Ground-state positivity for the XXZ model on a triangle

Each site has a spin ½ with Pauli matrices X, Y, Z, and a string is a product of these. Without a trial state, bound ⟨O⟩ from below in every ground state, for
  (a) H = −X₁X₂ − Y₁Y₂ − 3X₁X₃ − 3Y₁Y₃ − X₂X₃ − Y₂Y₃ + Z₁Z₂ − 3Z₁Z₃ + Z₂Z₃
    O = −Z₂Z₃
  (b) H = 2X₁X₂ + 2Y₁Y₂ + 2X₁X₃ + 2Y₁Y₃ + 2X₂X₃ + 2Y₂Y₃ − Z₁Z₂ + Z₁Z₃ + 3Z₂Z₃
    O = −X₂X₃

Lower bounds are rounded down. Percentages come from the rounded numbers as printed.

(a) No operator A can lower a ground state's energy E₀, so ⟨A†[H, A]⟩ = ⟨A†(H − E₀)A⟩ ≥ 0. Write Re for the Hermitian part. A commutator with H has mean 0 in any eigenstate. Take
  A₁ = 5Y₁ + 4iZ₂X₃ + 6Y₃ + 4iZ₁X₂
    [H, A₁] = −10iZ₁X₂ − 8X₁Y₂X₃ + 24X₁X₂Y₃ − 8Y₁ − 16Y₂ − 16Y₁X₂X₃ − 10iX₁Z₂ + 6iZ₁X₃ − 6iX₁Z₃ − 8Y₃ − 24Y₁Z₂Z₃ − 12iX₂Z₃ + 16Z₁Z₂Y₃ − 12iZ₂X₃ − 8Z₁Y₂Z₃
    Re(A₁†[H, A₁]) = −176 + 258X₁X₂ − 184Y₁Y₂ + 80X₂X₃ − 208Y₂Y₃ + 6Z₁Z₂ + 30X₁X₃ + 22Z₁Z₃ + 104Y₁Y₃ − 256Z₂Z₃
  A₂ = 2X₁Z₂Y₃ + 9iX₂X₃ + 3Z₁Y₂X₃ + 6iX₁X₂ + 2X₁Y₂Z₃ + 3Y₁Z₂X₃
    [H, A₂] = −2iY₂Y₃ − 20iX₁X₃ − 18Y₁Z₂X₃ + 2iZ₂Z₃ − 18Z₁Y₂X₃ + 18Z₁X₂Y₃ + 10iZ₁Z₃ − 12iX₂X₃ − 8iX₁X₂ − 18Y₁X₂Z₃ − 12X₁Y₂Z₃ − 12X₁Z₂Y₃ + 10iY₁Y₃ − 12iZ₁Z₂ + 12iY₁Y₂
    Re(A₂†[H, A₂]) = −312 − 296X₁X₂ − 86Z₂Z₃ − 36Z₁Z₃ − 80X₁X₃ + 386Y₁Y₂ − 36Y₁Y₃ + 86Y₂Y₃ − 96X₂X₃ − 386Z₁Z₂
  i[H, X₁Y₂Z₃]/2 = Z₂Z₃ − Z₁Z₃ − 3Y₂Y₃ + X₁X₃ + 3Y₁Y₂ + X₁X₂, whose mean is 0
  i[H, Y₁X₂Z₃]/2 = Z₁Z₃ − Z₂Z₃ + 3X₂X₃ − Y₁Y₃ − 3X₁X₂ − Y₁Y₂, whose mean is 0
  i[H, X₁Z₂Y₃]/2 = −Y₂Y₃ + 3Z₂Z₃ − 3Z₁Z₂ + X₁X₂ − Y₁Y₃ + X₁X₃, whose mean is 0
  i[H, Y₁Z₂X₃]/2 = X₂X₃ + 3Z₁Z₂ − 3Z₂Z₃ − Y₁Y₂ + X₁X₃ − Y₁Y₃, whose mean is 0
Let W = Re(A₁†[H, A₁]) + Re(A₂†[H, A₂]) − 41(i[H, X₁Y₂Z₃]/2) − 31(i[H, Y₁X₂Z₃]/2) − 14(i[H, X₁Z₂Y₃]/2) + 110(i[H, Y₁Z₂X₃]/2), and compare it with O term by term:
operator | coefficient in W | in 724·O
Z₂Z₃ | −256 − 86 − 41 − 31·(−1) − 14·3 + 110·(−3) = −724 | −724
X₁X₂ | 258 − 296 − 41 − 31·(−3) − 14 = 0 | 0
Y₁Y₂ | −184 + 386 − 41·3 − 31·(−1) + 110·(−1) = 0 | 0
X₂X₃ | 80 − 96 − 31·3 + 110 = 1 | 0
Y₂Y₃ | −208 + 86 − 41·(−3) − 14·(−1) = 15 | 0
Z₁Z₂ | 6 − 386 − 14·(−3) + 110·3 = −8 | 0
X₁X₃ | 30 − 80 − 41 − 14 + 110 = 5 | 0
Z₁Z₃ | 22 − 36 − 41·(−1) − 31 = −4 | 0
Y₁Y₃ | 104 − 36 − 31·(−1) − 14·(−1) + 110·(−1) = 3 | 0
1 | −176 − 312 = −488 | 0
So 724·O = W + 488 − X₂X₃ − 15Y₂Y₃ + 8Z₁Z₂ − 5X₁X₃ + 4Z₁Z₃ − 3Y₁Y₃. As ⟨W⟩ ≥ 0 and no string's mean exceeds 1 in size, ⟨O⟩ ≥ (488 − 1 − 15 − 8 − 5 − 4 − 3)/724 = 113/181 ≥ 0.6243.

Numerically (uncertified) the least mean is 0.667, of which the bound proves 94%.

(b) Take
  A₁ = 4Y₃ + 6iX₂Z₃ + 8X₁X₂Y₃ − 6iX₁Z₃ + 5Y₁ + 11Y₂ + Z₁Z₂Y₃ + iZ₁X₃
    [H, A₁] = 38iX₁Z₃ − 2Y₃ − 18iX₂Z₃ + 14iZ₁X₂ + 26iX₁Z₂ − 20Y₁X₂X₃ + 12Y₁Z₂Z₃ − 6Z₁Z₂Y₃ − 8Z₁Y₂Z₃ + 16Y₁ + 20X₁Y₂X₃ + 6iZ₁X₃ + 18iZ₂X₃ − 36Y₂
    Re(A₁†[H, A₁]) = −660 − 16X₁X₂ + 166X₁X₃ − 512X₂X₃ − 56Y₁Y₂ + 156Z₁Z₂ + 24Y₂Y₃ + 22Y₁Y₃ − 30Z₁Z₃ − 278Z₂Z₃
  i[H, Y₁Z₂X₃]/2 = −2X₂X₃ − 2Z₁Z₂ + 2Z₂Z₃ + 2Y₁Y₂ − X₁X₃ − 3Y₁Y₃, whose mean is 0
  i[H, Y₁X₂Z₃]/2 = −2Z₁Z₃ + 2Z₂Z₃ − 2X₂X₃ + 2Y₁Y₃ + X₁X₂ − 3Y₁Y₂, whose mean is 0
  i[H, Z₁Y₂X₃]/2 = −2X₁X₃ + 2Y₁Y₂ − 2Z₁Z₂ + 2Z₁Z₃ − X₂X₃ − Y₂Y₃, whose mean is 0
  i[H, Z₁X₂Y₃]/2 = 2Y₁Y₃ − 2X₁X₂ − 2Z₁Z₃ + 2Z₁Z₂ + Y₂Y₃ + X₂X₃, whose mean is 0
Let W = Re(A₁†[H, A₁]) + 44(i[H, Y₁Z₂X₃]/2) + 42(i[H, Y₁X₂Z₃]/2) + 47(i[H, Z₁Y₂X₃]/2) + 13(i[H, Z₁X₂Y₃]/2):
operator | in W | in 718·O
X₂X₃ | −512 + 44·(−2) + 42·(−2) + 47·(−1) + 13 = −718 | −718
X₁X₂ | −16 + 42 + 13·(−2) = 0 | 0
X₁X₃ | 166 + 44·(−1) + 47·(−2) = 28 | 0
Y₁Y₂ | −56 + 44·2 + 42·(−3) + 47·2 = 0 | 0
Z₁Z₂ | 156 + 44·(−2) + 47·(−2) + 13·2 = 0 | 0
Y₂Y₃ | 24 + 47·(−1) + 13 = −10 | 0
Y₁Y₃ | 22 + 44·(−3) + 42·2 + 13·2 = 0 | 0
Z₁Z₃ | −30 + 42·(−2) + 47·2 + 13·(−2) = −46 | 0
Z₂Z₃ | −278 + 44·2 + 42·2 = −106 | 0
1 | −660 | 0
So 718·O = W + 660 − 28X₁X₃ + 10Y₂Y₃ + 46Z₁Z₃ + 106Z₂Z₃. Thus ⟨O⟩ ≥ (660 − 28 − 10 − 46 − 106)/718 = 235/359 ≥ 0.6545.

Numerically the least mean is 0.758, of which the bound proves 86%.